Barta's bound for the XY model on a triangle with a dangling site on each vertex

For 6 spins 1/2, H = Σ (−SᵢˣSⱼˣ − SᵢʸSⱼʸ) over 6 bonds: 1–2, 1–3, 1–4, 2–3, 2–5, 3–6. Bound the lowest energy E with total Sᶻ = 0, and the step from E to the lowest energy with Sᶻ = 1.

Bounds are rounded outwards (lower ones down, upper ones up) unless marked “about”. Errors and the step's range come from the printed bounds.

Every exchange element is −1/2, though the graph has odd loops, so E ≥ min Hψ/ψ for any ψ > 0 on the 20 configurations with 3 spins down. If a counts antiparallel bonds, ψ = 1 has Hψ/ψ = −0.5a. As a is at most 5 and averages 6×2×3×3/(6×5) = 18/5, −2.5 ≤ E ≤ −1.800.

Take ψ = tᵃ with t = 1.18. Exchanging an antiparallel bond's spins adds −½t^(the change in a) to the diagonal energy. The worst configuration at each a:
a | configurations | down spins of the worst | Hψ/ψ
5 | 6 | {2,3,4} | −½(2 + 3t⁻²) ≥ −2.078
3 | 14 | {1,2,3} | −½(3t²) ≥ −2.089
So E ≥ −2.089. Raising t worsens the row a = 3, and lowering it a = 5. Numerically, those values of a hold 44% and 56% of the true state's weight.

For comparison, a star of d bonds with Sᶻ = m has its lowest level at −Δ/4 − ½√((d+1)²/4 + (Δ² − 1)m²) if |m| ≤ (d − 1)/2, where Δ = 0 is the zz coupling. Its polarized states, at Δd/4, lie higher. H is half the sum of the stars of 1 and 3 bonds around every site, with the minima −2/4 and −4/4, so E ≥ ½(−3×0.5 − 3×1) = −2.25.

The eigenvector certifies −1.927887 ≤ E ≤ −1.927886. Barta's and Rayleigh's bounds, each optimized, with parameters counted after symmetry and errors relative to that upper end:
  tᵃ (1 parameter): −2.082 (8.0%) and −1.913 (0.77%)
  a factor per bond (2 parameters): −1.927887 (<0.001%) and −1.927886 (<0.001%)
  + pairs at distance 2 (2 parameters): −1.927887 (<0.001%) and −1.927886 (<0.001%)
  + all pairs (2 parameters): −1.927887 (<0.001%) and −1.927886 (<0.001%)
Rayleigh's best t is about 1.282, and at its unrounded value Barta's bound is about −2.5.

With 2 spins down, such functions give [−1.744645, −1.744644]. So by them alone the step lies between −1.744645 + 1.927886 = 0.183241 and −1.744644 + 1.927887 = 0.183243. That sector's eigenvector certifies [−1.744645, −1.744644], and the two eigenvectors put the difference in [0.183241, 0.183243].